Weighted clusters for the SU(6) Heisenberg model on the breathing pyrochlore lattice, J = (1, 0.2)

SU(6) spins, each with six colours, sit on the infinite breathing pyrochlore lattice. Its 3D cell has four sites (A1 to A4), and A2(0,0,1) is A2 shifted by (0,0,1) cells. Each cell's twelve bonds form two symmetry classes:
class 1, J₁ = 1: A1–A2, A1–A3, A1–A4, A2–A3, A2–A4, A3–A4 (making tetrahedra)
class 2, J₂ = 0.2: A1–A2(0,0,1), A1–A3(0,−1,0), A1–A4(−1,0,0), A2–A3(0,−1,−1), A2–A4(−1,0,−1), A3–A4(−1,1,0) (making tetrahedra)
H = Σ J Pᵢⱼ counts each bond once. Pᵢⱼ swaps two sites' colours. Bound the ground-state energy per site, e.

Bounds are rounded outwards (lower ones down, upper ones up), and a tiny safety margin can shift even round values. Unless stated otherwise, gaps and percentages come from the printed numbers.

Let p₁, p₂ be the means of ⟨P⟩ over each class. Then e = 1.5 p₁ + 0.3 p₂. The contents of Young diagrams with at most six rows show p₁ ≥ −1 on a bond and 3p₁ + 3p₂ ≥ −5 on a six-arm star (A1, A2, A3, A4, A2(0,0,1), A3(0,−1,0), A4(−1,0,0)). Multiplying by 1.2 and 0.1 and summing gives e ≥ −1.7000.

Any state bounds e from above. These repeat a unit along the given cell vectors, perhaps with commuting or disjoint gates on top, so that interval arithmetic can evaluate them on the infinite lattice.
optimized unit | repeated by | e ≤
four unentangled spins | (1,0,0) (0,1,0) (0,0,1) | 10⁻⁶
two 4-site clusters | (1,0,0) (1,−1,1) (0,1,1) | −1.4531
two 4-site clusters joined by four 2-site gates | (1,0,0) (1,−1,1) (0,1,1) | −1.4546

For Anderson's cluster bound, spread one cell's total couplings, 6 for p₁ and 1.2 for p₂, over the matching terms in a cluster, to make an operator W. Averaged over its symmetry copies, ⟨W⟩ = 4e in the ground state, so e ≥ λ/4 for its lowest eigenvalue λ. The weights can be tuned, and other terms added with weights that cancel over equivalent places, since neither changes that average. These are four of 24 clusters tried with tuned weights, each the best trade-off of bound and simplicity in its size range, except III, picked as a weaker contrast:
I, a class-1 bond with one of its eight neighbours: A1, A2, A1(0,0,−1)
II, A1 with its six neighbours: A1, A2, A3, A4, A2(0,0,1), A3(0,−1,0), A4(−1,0,0)
III, a class-2 triangle with four of its ten neighbours: A1, A2(0,0,1), A4(−1,0,0), A3(0,−1,0), A3, A2, A3(−1,0,0)
IV, A1 with its six neighbours and two further sites: A1, A2, A3, A4, A2(0,0,1), A3(0,−1,0), A4(−1,0,0), A3(0,0,1), A4(0,0,1)

The table has certified lower bounds on e, with the number of free weights in brackets. The gap is from a row's best bound to the best trial state's energy, relative to 1.7546, that state's depth below the infinite-temperature energy 0.3.
cluster | sites | bonds by class | equal weights | tuned weights | added pair terms | added three-site terms | gap | seconds
I | 3 | 1+1 | −1.8001 | none free | none free | not run | 20% | <0.1
II | 7 | 6+6 | −1.7221 | −1.6652 (2) | none free | −1.6652 (4) | 12% | 0.8
III | 7 | 4+6 | −1.7285 | −1.6858 (8) | −1.6849 (15) | −1.6849 (36) | 13% | 1
IV | 9 | 9+6 | −1.6661 | −1.5757 (8) | −1.5731 (14) | not run | 6.8% | 3
On IV, tuned weights close 43% of the gap from −1.6661 and added pair terms 1.2%.

Number the sites of IV from 1 to 9. Each row's terms share its weight evenly.
for | terms | equal weight | mean in a ground state of that W | tuned weight
p₁ | 1–2 | 2/3 | −0.981 | 1.49
p₁ | 1–3, 1–4 | 4/3 | −0.981 | 2.98
p₁ | 2–3, 2–4 | 4/3 | −1.000 | −0.79
p₁ | 3–4 | 2/3 | −1.000 | −0.4
p₁ | 5–8, 5–9 | 4/3 | −0.983 | 3.43
p₁ | 8–9 | 2/3 | −1.000 | −0.71
p₂ | 1–5 | 0.2 | 0.016 | 0.56
p₂ | 1–6, 1–7 | 0.4 | −0.503 | 0.34
p₂ | 5–6, 5–7 | 0.4 | −0.818 | 0.26
p₂ | 6–7 | 0.2 | −1.000 | 0.04
Equal weights let p₂ be −1.000 on 6–7 but 0.016 on the equivalent 1–5. Tuning gives these two terms the weights 0.040 and 0.56, and both means become −0.288 in a mixture of the tuned W's lowest states. For the Young diagrams [3,2,1,1,1,1], [4,1,1,1,1,1], [2,2,2,1,1,1], [2,2,2,2,1], [3,2,2,1,1], W's lowest levels are −6.3050, −6.3050, −6.3050, −6.1499, −6.0065, and no other sector goes below the least of them. With these rounded weights, interval Cholesky factorization proves W ≥ −6.3051, so e ≥ −1.5763. The table's −1.5757 comes from a separate certificate, with the weights tuned to seven decimals.

That optimum still tells apart operators that the lattice makes equivalent. Added terms equalize the sets (a) and (b) in turn.
set | added terms | mean just before its turn | weight
(a) | P on 1–8, 1–9 | −0.175 | −0.056
(a) | P on 2–6, 2–7 | −0.265 | 0.036
(a) | P on 3–5, 4–5 | −0.184 | 0.154
(a) | P on 3–7, 4–6 | −0.265 | −0.006
(a) | P on 6–9, 7–8 | −0.275 | −0.128
(b) | P on 2–5 | −0.235 | 0.11
(b) | P on 3–6, 4–7 | −0.291 | −0.005
(b) | P on 6–8, 7–9 | −0.278 | −0.105
The ten earlier weights are now 0.556, 2.053, −0.306, −0.327, 5.072, −1.048, 0.364, 0.298, 0.508, 0.03. With this rounding, W ≥ −6.2928, so e ≥ −1.5732, a gain of 0.0031. With unrounded weights, the two steps bring 69% and 31% of the gain. The table's −1.5731 comes from a separate certificate, with the weights tuned to seven decimals.

The best lower bound is the table's entry for IV with added pair terms, whose certificate isn't printed. So −1.5731 ≤ e ≤ −1.4546, which is 1.4546 to 1.5731 below the unentangled state's 0.
uncertified mean | optimum of cluster IV | best trial state | difference × coefficient in e
p₁ | −0.9949 | −0.9990 | −0.0062
p₂ | −0.2692 | 0.1460 | 0.1246
The last column adds up to 0.1184, which differs from cluster IV's gap of 0.1185 owing to rounding.

Retuning cluster II, without added terms, at other values of J₂ gives these bounds, beside its uncertified means:
J₂ | e ≥ | p₁ | p₂
−0.4 | −1.6960 | −0.96 | 0.42
−0.2 | −1.5854 | −0.99 | 0.32
0 | −1.5001 | −1.00 | −0.12
0.4 | −1.8437 | −0.98 | −0.62
0.6 | −2.0407 | −0.95 | −0.69
1 | −2.5001 | −0.83 | −0.83
Used as a trial state at another J₂, the original ground state has energy e + (1.5 p₂)(J₂ − 0.2), which can't be below that row's bound. Since e ≤ −1.4546, J₂ = 1 gives p₂ ≥ (−2.5001 + 1.4546)/1.2 ≥ −0.872 and J₂ = 0 gives p₂ ≤ (−1.5001 + 1.4546)/(−0.3) ≤ 0.152.